Barta's bound for the Heisenberg model on a 12-site fragment of the square lattice

For 12 spins 1/2, H = Σ Sᵢ·Sⱼ over 14 bonds: 1–2, 2–3, 3–4, 3–5, 4–6, 5–6, 5–7, 6–8, 7–8, 7–9, 8–10, 9–10, 9–11, 11–12. Bound the lowest energy E with total Sᶻ = 0, and the step from E to the lowest energy with Sᶻ = 1.

Bounds are rounded outwards (lower ones down, upper ones up) unless marked “about”. Errors and the step's range come from the printed bounds.

Rotating the sublattice {1,3,6,7,10,11} by π about z (Marshall) makes every exchange element −1/2, so E ≥ min Hψ/ψ for any ψ > 0 on the 924 configurations with 6 spins down. By Lieb–Mattis the ground state has spin (6 − 6)/2 = 0, so E is its energy. If a counts antiparallel bonds, ψ = 1 has Hψ/ψ = 3.5 − a. As a is at most 14 and averages 14×2×6×6/(12×11) = 84/11, −10.5 ≤ E ≤ −4.136.

Take ψ = tᵃ with t = 1.32. Exchanging an antiparallel bond's spins adds −½t^(the change in a) to the diagonal energy. The worst configuration at each a:
a | configurations | down spins of the worst | Hψ/ψ
14 | 2 | {1,3,6,7,10,11} | −3.5 − ½(2t⁻¹ + 6t⁻³ + 6t⁻⁴) ≥ −6.551
13 | 4 | {2,4,5,8,9,11} | −3 − ½(t + 2t⁻¹ + t⁻² + 4t⁻³ + 5t⁻⁴) ≥ −6.398
12 | 10 | {2,4,5,7,10,11} | −2.5 − ½(2 + 4t⁻¹ + 2t⁻² + 4t⁻³) ≥ −6.459
11 | 32 | {1,3,6,8,9,11} | −2 − ½(t + 3 + 4t⁻¹ + t⁻² + 2t⁻³) ≥ −6.397
10 | 76 | {1,3,5,6,10,11} | −1.5 − ½(t⁴ + 1 + 8t⁻¹) ≥ −6.549
9 | 160 | {2,4,6,8,9,11} | −1 − ½(t⁴ + 2t + 2 + 4t⁻¹) ≥ −6.354
8 | 208 | {2,4,6,8,10,11} | −0.5 − ½(2t⁴ + 2t + 4t⁻¹) ≥ −6.372
7 | 180 | {1,3,5,7,9,11} | −½(2t⁴ + t³ + 2t + 2t⁻¹) ≥ −6.264
6 | 156 | {2,3,5,7,9,11} | 0.5 − ½(2t⁴ + 2t³ + 2t) ≥ −6.156
5 | 68 | {1,2,3,5,7,9} | 1 − ½(2t⁴ + t³ + 2t) ≥ −4.506
4 | 22 | {1,2,7,8,9,10} | 1.5 − ½(2t⁴ + 2t³) ≥ −3.836
3 | 4 | {3…8} | 2 − ½(t⁴ + 2t³) ≥ −1.818
2 | 2 | {1…6} | 2.5 − ½(2t⁴) ≥ −0.536
So E ≥ −6.551. Raising t worsens the row a = 10, and lowering it a = 14. Numerically, those values of a hold 18% and 13% of the true state's weight.

For comparison, H is the sum of the stars of 1, 2 and 3 bonds around {1,3,6,7,10,11}, with the minima −(1 + 2)/4, −(2 + 2)/4 and −(3 + 2)/4, so E ≥ −0.75 − 2×1 − 3×1.25 = −6.5.

The eigenvector certifies −6.00286 ≤ E ≤ −6.00285. Barta's and Rayleigh's bounds, each optimized, with parameters counted after symmetry and errors relative to that upper end:
  tᵃ (1 parameter): −6.549 (9.1%) and −5.585 (7.0%)
  a factor per bond (8 parameters): −6.312 (5.2%) and −5.860 (2.4%)
  + pairs at distance 2 (16 parameters, 0.1 s): −6.244 (4.0%) and −5.934 (1.1%)
  + all pairs (30 parameters, 0.2 s): −6.117 (1.9%) and −5.9982 (0.077%)
Rayleigh's best t is about 1.525, and at its unrounded value Barta's bound is about −10.0.

With 5 spins down, such functions give [−5.614, −5.405]. So by them alone the singlet–triplet gap lies between −5.614 + 5.9982 = 0.3842 and −5.405 + 6.117 = 0.712. That sector's eigenvector certifies [−5.42590, −5.42589], and the two eigenvectors narrow the difference to [0.57695, 0.57697].